Exactly solvable pieces for the spin-3/2 Heisenberg model on a bond-depleted body-centred cubic lattice, J = (1/4, 2/3, 1, −3/4)

Spins 3/2 sit on an infinite body-centred cubic lattice with 1/3 of its bonds removed. Its 3D cell has six sites (A, B1, B2, C1, C2, D), and D(1,1,0) is D shifted by (1,1,0) cells. Each cell's 16 bonds form four symmetry classes:
class 1, J₁ = 1/4: C1–D, C1–D(1,1,0), C2–D, C2–D(−1,1,0) (making sheets)
class 2, J₂ = 2/3: B1–C1, B1–C1(−1,1,0), B2–C2(−1,0,−1), B2–C2(0,1,−1) (making chains)
class 3, J₃ = 1: A–B1, A–B1(−1,1,0), A–B2, A–B2(1,1,0) (making sheets)
class 4, J₄ = −3/4: A–B1(−1,0,0), A–B1(0,1,0), A–B2(1,0,0), A–B2(0,1,0) (making sheets)
H = Σ J Sᵢ·Sⱼ counts each bond once, with ħ = 1. Bound the ground-state energy per site, e.

Decimal bounds are rounded outwards (lower ones down, upper ones up). Gaps and percentages come from the printed numbers.

Let cₖ be the mean of ⟨S·S⟩ over class k. The classes have 2/3, 2/3, 2/3 and 2/3 bonds per site, so e = (1/6)c₁ + (4/9)c₂ + (2/3)c₃ − (1/2)c₄. An operator inequality on a small piece, averaged over its symmetry copies, constrains c₁, c₂, c₃ and c₄ in any state. Minimizing e under such constraints gives a lower bound. A piece's sites are numbered as listed, and a sum of spins shares its letter with its quantum number.

Single bonds allow −15/4 ≤ c₁, c₂, c₃, c₄ ≤ 9/4, so e ≥ −71/12, with the optimum c = (−15/4, −15/4, −15/4, 9/4).

Stars.
(a) On the four-arm star {A, B1, B2, B1(−1,1,0), B2(1,1,0)}, K = S₂+S₃+S₄+S₅ and T = S₁+K give S₁·K = (1/2)T(T+1) − (1/2)K(K+1) − 15/8, with minimum −21/2 at (K, T) = (6, 9/2) (next −9 at (5, 7/2), then −15/2 at (4, 5/2)). Its four bonds of class 3 give 4c₃ ≥ −21/2, which the last optimum's −15 violates.
(b) The four-arm star {B1, A, C1, A(1,−1,0), C1(−1,1,0)} has the levels of (a). Its bonds 1–3, 1–5 (class 2) and 1–2, 1–4 (class 3) give 2c₂ + 2c₃ ≥ −21/2, which the last optimum's −15 violates.
(c) The four-arm star {D, C1, C2, C1(−1,−1,0), C2(1,−1,0)} has the levels of (a). Its four bonds of class 1 give 4c₁ ≥ −21/2, which the last optimum's −15 violates.
By c₄ ≤ 9/4, (a), (b) and (c), e = (1/2)(−c₄) + (1/18)(4c₃) + (2/9)(2c₂ + 2c₃) + (1/24)(4c₁) ≥ −9/8 − 7/12 − 7/3 − 7/16 = −215/48, now at c = (−21/8, −21/8, −21/8, 9/4).

Complete multipartite pieces.
(d) On the square {A, C1(−1,1,0), B1, B1(−1,1,0)} (opposite corners first), K = S₁+S₂, L = S₃+S₄ and T = K+L give K·L = (1/2)T(T+1) − (1/2)L(L+1) − (1/2)K(K+1), with minimum −12 at (K, L, T) = (3, 3, 0) (next −11 at (3, 3, 1)). Its bonds 2–3, 2–4 (class 2) and 1–3, 1–4 (class 3) give 2c₂ + 2c₃ ≥ −12, which the last optimum's −21/2 satisfies.
They gain nothing, as c = (−21/8, −21/8, −21/8, 9/4) still satisfies both inequalities kept for these pieces. The other is 4c₃ + 4c₄ ≥ −21, from equal weights on the complete bipartite graph of 2 + 4 sites {A, A(1,0,0), B1, B1(0,1,0), B2(1,0,0), B2(1,1,0)}.

Trial states give upper bounds.
Put B1, B2 and D down and A, C1 and C2 up, reversing with each step along the first, second or third axis. Then 4 of 4, 4 of 4, 4 of 4 and 0 of 4 bonds are antiparallel, so c = (−9/4, −9/4, −9/4, 9/4) and e ≤ −4.
On each antiparallel bond, with i up and j down, now apply exp(−2iθ SˣᵢSʸⱼ), and write s = sin θ, u = cos θ. These gates commute, and a partner of spin S shortens a site's mean spin by u^(2S). Summing 2S over a site's partners gives m = 12. With g = uᵐ⁻¹, a gated bond's ⟨S·S⟩ is multiplied by gᵢgⱼ + s(gᵢ + gⱼ), and any other's by u^(2S) for each partner that its ends don't share:
  c₁ = −(9/4)u²² − (9/2)su¹¹
  c₂ = −(9/4)u²² − (9/2)su¹¹
  c₃ = −(9/4)u²² − (9/2)su¹¹
  c₄ = (9/4)u²⁴
At s = 0.06, c ≈ (−2.4272, −2.4272, −2.4272, 2.1547) and e ≤ −4.1787.

Each row keeps the pieces above it, except in the last column. Gaps run from the exact fractions above to the −4.1787 of the gated state, relative to its magnitude.
pieces added | inequalities kept for these pieces (the strongest for each left side) | e ≥ | gap | e ≥ from these and single bonds
single bonds | 8 | −5.9167 | 42% | −5.9167
stars | 22 | −4.4792 | 7.2% | −4.4792
complete multipartite pieces | 2 | −4.4792 | 7.2% | −5.2500
The last column also rests on:
  for complete multipartite pieces, e = (1/6)c₁ + (2/9)c₃ + (1/2)(−c₄) + (2/9)(2c₂ + 2c₃) ≥ −5/8 − 5/6 − 9/8 − 8/3 = −21/4
Of the inequalities kept in all rows together, 19 aren't printed above, as no bound in the table needs them.

So −4.4792 ≤ e ≤ −4.1787. The gated state leaves slack 0.0953 in c₄ ≤ 9/4, 0.7912 in (a), 0.7912 in (b) and 0.7912 in (c). Multiplied by 1/2, 1/18, 2/9 and 1/24, that is 15.9%, 14.6%, 58.5% and 11.0% of the gap of 0.3005. With e ≤ −4.1787, single bonds and the lettered inequalities force −2.625 ≤ c₁ ≤ −0.822; c₂ ≤ −1.948; −2.625 ≤ c₃ ≤ −1.424; c₄ ≥ 1.649.